Boundary terms in a cluster bound for the attractive Hubbard model on a chain with hexagons and five sites per cell at n = 1

Spin-½ electrons move on an infinite one-dimensional lattice with sites A, B, C, D and E in each cell. Each cell's bonds, with the far end's cell offset in brackets, are of three types:
  α: A–B, B–C
  β: C–E, E–A(1)
  γ: D–E, E–D(1)
Coordination numbers are 2 for A, B, C and D, and 4 for E.

  H = −Σ_bonds t T_ij + Σ_sites (U/2) q_i²,

with T_ij = Σ_σ (c†_iσ c_jσ + h.c.) and q_i = n_i − 1. Here t = 1 and U = −2. There is n = 1 electron per site, and e is the ground-state energy per site.

Take the cluster A0 B0 C0 D0 E0, with sites numbered 1 to 5 in that order. Sites are named by position, so B1 is site B of cell 1. Which equalities between the means of equivalent operators raise its lower bound on e most, starting from equal weights?

Bounds are rounded outwards (lower ones down, upper ones up). Gaps and percentages come from the printed numbers.

Averaging a ground state over the lattice's symmetries keeps its energy and gives equivalent terms equal means. The equivalent sites are A ~ C. So if a cluster operator h has the same total coefficient, for each type of term, as one cell of H, then 5e = ⟨h⟩, which is at least the lowest level λ of h over all sectors of particle number and Sᶻ. Particle–hole symmetry makes a chemical potential unnecessary. A cluster's means refer to the lowest state of h, or to a mixture if there are several. The cluster has the bonds α 12 23, β 35, γ 45. Equal weights give
  h = −(T_12 + T_23) − 2(T_35 + T_45) − (q_1² + q_2² + q_3² + q_4² + q_5²),
and e ≥ −2.2423. The largest sector has 100 states. Some of the means that should agree are (uncertified)
  q_1² 0.744, q_3² 0.651;
  T_12 1.483, T_23 0.965.

Upper bounds come from trial states. Uncorrelated sites, filled at random so as to minimize just the on-site terms, have energy −1. A BCS state (on-site pair amplitudes up to 0.28) gives e ≤ −1.8635. Matrix-product states of bond dimension 16, 40 and 100 give e ≤ −1.8795, −1.9021 and −1.9089. A gap is the distance from a lower bound to −1.9089, relative to the energy −1 + 1.9089 = 0.9089 gained over the uncorrelated sites.

If operators F and G are equivalent in the lattice, a multiple of F − G may be added to h, and the best one forces ⟨F⟩ = ⟨G⟩. We write S_i for the spin at i, P_ij = c†_i↑ c†_i↓ c_j↓ c_j↑ + h.c., X_ij = Σ_σ (c†_iσ c_jσ + h.c.)(n_i,−σ − ½), Y_ij = Σ_σ (c†_iσ c_jσ + h.c.)(n_i,−σ − n_j,−σ)², S_ij = ½ c†_i σ c_j + h.c. (σ being the Pauli matrices) and R_kij = c†_k↑ c†_k↓ (c_i↓ c_j↑ + c_j↓ c_i↑) + h.c. For the five types of operator whose means disagree most, among simple ones on up to three orbitals, imposing just the most violated relation gives
  Y_12 − Y_23, with mean 0.629: e ≥ −2.2334;
  T_12 − T_23, with mean 0.518: e ≥ −2.2352;
  q_4² T_12 − q_4² T_23, with mean 0.397: e ≥ −2.2338;
  q_2 q_3 − q_1 q_2, with mean 0.293: e ≥ −2.2342;
  P_12 − P_23, with mean 0.293: e ≥ −2.2338.
Each step below makes such trials and keeps the best, reoptimizing all coefficients. An arrow is a translation, and ~ another symmetry.
step | F | G | their sites | ⟨F⟩, ⟨G⟩ before | both after | lower bound | its rise as a share of the starting gap
1 | Y_12 | Y_23 | A0 B0 ~ B0 C0 | 1.318, 0.689 | 0.967 | −2.2334 | 2.7%
2 | q_3² T_24 | q_1² T_24 | C0 B0 D0 ~ A0 B0 D0 | −0.355, −0.599 | −0.384 | −2.2021 | 9.4%
3 | S_1·S_34 | S_3·S_14 | A0 C0 D0 ~ C0 A0 D0 | 0.042, −0.026 | 0.006 | −2.1987 | 1.0%
4 | q_1² T_23 | q_3² T_12 | A0 B0 C0 ~ C0 A0 B0 | 0.860, 0.761 | 0.795 | −2.1969 | 0.5%
5 | X_41 | X_43 | D0 A0 ~ D0 C0 | 0.015, −0.052 | −0.018 | −2.1954 | 0.4%
6 | R_214 | R_234 | B0 A0 D0 ~ B0 C0 D0 | −0.256, −0.293 | −0.273 | −2.1949 | 0.1%
7 | q_2 q_3 | q_1 q_2 | B0 C0 ~ A0 B0 | −0.304, −0.345 | −0.319 | −2.1941 | 0.2%
8 | P_34 | P_14 | C0 D0 ~ A0 D0 | 0.045, 0.017 | 0.035 | −2.1937 | 0.1%
9 | X_14 | X_34 | A0 D0 ~ C0 D0 | −0.019, −0.038 | −0.032 | −2.1933 | 0.1%
10 | q_3 q_4 | q_1 q_4 | C0 D0 ~ A0 D0 | 0.045, 0.014 | 0.034 | −2.1930 | 0.1%
11 | q_1 T_34 | q_3 T_14 | A0 C0 D0 ~ C0 A0 D0 | −0.029, −0.032 | −0.031 | −2.1930 | 0%

Steps 1, 2, 3, 4, 5, 6, 7, 8, 9, 10 and 11 bring in operators that h did not contain. Rounded to three decimals, the final certificate adds to h
  0.261(Y_12 − Y_23) + 0.072(q_3² T_24 − q_1² T_24) + 0.483(S_1·S_34 − S_3·S_14) + 0.26(q_1² T_23 − q_3² T_12) + 0.102(X_41 − X_43) + 0.155(R_214 − R_234) + 0.265(q_2 q_3 − q_1 q_2) + 0.173(P_34 − P_14) + 0.263(X_14 − X_34) + 0.1(q_3 q_4 − q_1 q_4) + 0.006(q_1 T_34 − q_3 T_14).
With 0, 1, 2, … electrons the lowest levels are about −5.00, −6.92, −9.76, −10.01, −10.965, −10.965, −10.965, −10.01, −9.76, −6.92, −5.00. The proved minimum gives e ≥ −10.9649/5 ≥ −2.1930.

Optimizing the weights of H's terms imposes 2 relations and gives −2.2100. Whole families add to that:
family | more relations | lower bound | share of that gap closed
+ X_ij | 3 | −2.1947 | 5.1%
+ q_k² T_ij | 3 | −2.1999 | 3.4%
+ R_kij | 2 | −2.2004 | 3.2%
+ S_k·S_ij | 2 | −2.2021 | 2.6%
+ q_k² S_i·S_j | 5 | −2.2044 | 1.9%
+ q_k T_ij | 2 | −2.2060 | 1.3%
+ S_i·S_j | 2 | −2.2068 | 1.1%
+ P_ij | 2 | −2.2077 | 0.8%
+ q_i q_j | 2 | −2.2078 | 0.7%
+ q_i² q_j² | 2 | −2.2082 | 0.6%
+ Y_ij | 1 | −2.2087 | 0.4%
+ the families on up to two orbitals together | 12 | −2.1930 | 5.6%
+ the families on up to three orbitals together | 26 | −2.1928 | 5.7%
The first eight families' largest mismatches at the optimized weights are X_14 0.135 against X_34 −0.090; q_3² T_24 −0.364 against q_1² T_24 −0.494; R_314 0.053 against R_134 −0.125; S_1·S_34 0.062 against S_3·S_14 −0.021; q_4² S_2·S_3 −0.065 against q_4² S_1·S_2 −0.090; q_3 T_14 0.053 against q_1 T_34 −0.125; S_2·S_3 −0.105 against S_1·S_2 −0.135; P_23 0.356 against P_12 0.279.
The last row took 0.3 s from a warm start, and the eleven chosen relations reach 99.6% of its gain over their starting point.

The gap 0.2839 of the best bound splits among the terms of H by the difference of their uncertified means:
term | coefficient per site | mean in the bound | in the best trial state | part of the gap
q_i² on A and C | −0.4 | 0.6315 | 0.6817 | −0.0201
q_i² on B | −0.2 | 0.6364 | 0.6445 | −0.0016
q_i² on D | −0.2 | 0.6140 | 0.7089 | −0.0190
q_i² on E | −0.2 | 0.5828 | 0.5916 | −0.0018
T_ij on α bonds | −0.4 | 1.2494 | 1.2660 | −0.0066
T_ij on β bonds | −0.4 | 1.1169 | 0.8913 | 0.0902
T_ij on γ bonds | −0.4 | 1.5676 | 0.9609 | 0.2427
These approximate parts add up to 0.2838.

Result: −2.1928 ≤ e ≤ −1.9089, a gap of 31%. The lower bound comes from adding the families on up to three orbitals together, by a separate certificate that is not shown. The best mean-field energy found, −1.8635, is too high by 0.0454 to 0.3293.